Lower bounds from spin-reflection positivity for a C₁₃H₁₃ radical with one hexagon in the Pariser–Parr–Pople model

The molecule is C₁₃H₁₃, with the SMILES [CH2]C=C(C=C)c1cccc(C=C)c1. Its 13 carbons, numbered in that order, have one π orbital each, and the 13 bonds are 1–2–3–4–5, 6–7–…–12, 3–6, 6–13 and 10–13. The Hamiltonian is H = −t Σ hᵢⱼ + U Σ nᵢ↑nᵢ↓ + Σ Vᵢⱼ(nᵢ − 1)(nⱼ − 1), where hᵢⱼ = Σσ (c†ᵢσ cⱼσ + h.c.) hops along a bond. Here t = 2.4 eV and U = 11.26 eV. The geometry is idealized as flat, with bonds of 1.4 Å, regular rings, radial bonds from the rings and 120° angles in the chains; 1–2–3–6, 6–3–4–5, 2–3–6–7 and 13–10–11–12 are trans. The last sum has each pair of atoms once. At r Å apart, Vᵢⱼ is Ohno's form U/√(1 + (Ur/14.4)²) rounded to 0.01 eV, which at the shortest distances gives 7.59 eV at 1.40 Å, 5.25 eV at 2.425 Å and 4.68 eV at 2.80 Å.

E(M) is the lowest energy of this finite lattice model with 13 π electrons and Sᶻ = M, that is, with total spin at least M. We certify these energies and the spin gap.

Bounds are rounded outwards (lower ones down, upper ones up), unless marked ≈. Differences and percentages come from the printed numbers, and errors marked < are rounded up.

Atoms 1, 3, 5, 7, 9, 11 and 13 form one sublattice, against six in the other, and we start from half the difference, M = 1/2. Exchange particles and holes for the down spins, with a sign on one sublattice. A state becomes a 1716×1716 matrix W, indexed by the occupations a of seven up electrons and b of seven down holes. H acts as L(W) = TW + WT + D∘W, where T is the spinless hopping, ∘ multiplies entries, and D(a, b) = ½Σᵢⱼ Vᵢⱼ(aᵢ − bᵢ)(aⱼ − bⱼ) with Vᵢᵢ = 11.26 eV. Moving one electron from atom 1 to 2 costs D = 11.26 − 7.59 = 3.67 eV. The matrix V has no eigenvalue below 1.65 eV, so the cross term −a·Vb is minus a Gram matrix.

Replacing a Hermitian W by |W| can't raise that term and changes no other, so some lowest state has W₀ ⪰ 0 (Lieb). If W ≻ 0 and L(W) ⪰ eW, then E(1/2) tr(W₀W) = tr(W₀L(W)) ≥ e tr(W₀W). This matrix form of Barta's bound needs only 1716×1716 factorizations for 2,944,656 amplitudes. The Hückel levels are ±5.487, ±4.467, ±3.277, ±2.400 (twice), ±1.600 and 0 eV. W = 1 has L(W) = 2T, so the lowest seven give e ≈ 2×(−19.631) = −39.262 eV. The best determinant found gives −26.45119 eV and a converged Lanczos vector −28.19747 eV. Errors below are measured from the latter, as shares of the correlation energy between the two, 1.74628 eV.

The matrix exp(−βT) is a projected spin-density-wave state, and multiplying its entries by exp(−gD), a Jastrow factor, keeps it positive (β and g are in 1/eV). With tr W² = 1 and δ = 10⁻⁷ added to the diagonal, the largest e and the Rayleigh quotient bracket E(1/2) (a dash is below −100):

β | g = 0 | g = 0.05 | g = 0.07
0.5 | [–, −26.5] | [−32.0, −26.9] | [−29.3, −26.7]
1 | [–, −26.3] | [−63, −27.73] | [−45, −27.94]
3 | [–, −25.9] | [–, −27.60] | [–, −27.88]

The best lower bound here, at β = 0.5 and g = 0.07, errs by 63%, and the best upper bound, at β = 1 and g = 0.07, by 15%. The latter state's own lower bound is worse than that of W = 1. Lanczos vectors grown from W = 1 needn't be positive, so δ is tuned for their lower bounds.

steps | least eigenvalue of W | δ | E(1/2) ≥ | error | E(1/2) ≤ | error
8 | −0.01 | 0.1 | −29.93 | 99% | −27.067 | 65%
16 | −0.006 | 0.03 | −33.05 | 278% | −28.186 | 0.66%
32 | −2×10⁻⁵ | 3×10⁻⁴ | −29.59 | 80% | −28.19747 | <0.0006%

After 116 Lanczos steps, W's eigenvalues begin 0.921, 0.176, 0.160, 0.156 and 0.110, and 134 of the 1716 are below 10⁻⁷. With δ = 10⁻⁹ it proves −28.19748 ≤ E(1/2) ≤ −28.19747 eV, in 66 s. Other sectors go the same way.

M | size of W | free electrons | E(M) ≥ | E(M) ≤ | E(M) − E(M − 1)
1/2 | 1716 | −39.262 | −28.1975 | −28.1974 | –
3/2 | 1287 | −36.062 | −25.6671 | −25.6670 | [2.5303, 2.5305]
5/2 | 715 | −31.262 | −22.1271 | −22.1270 | [3.5399, 3.5401]
7/2 | 286 | −26.462 | −18.4270 | −18.4269 | [3.7000, 3.7002]
9/2 | 78 | −19.908 | −13.7179 | −13.7178 | [4.7090, 4.7092]
11/2 | 13 | −10.974 | −7.3341 | −7.3340 | [6.3837, 6.3839]
13/2 | 1 | 0.000 | 0.0000 | 0.0000 | [7.3340, 7.3341]

So the ground state is a doublet, and the lowest state of higher spin is 2.5303 to 2.5305 eV above it, against 3.200 eV for free electrons.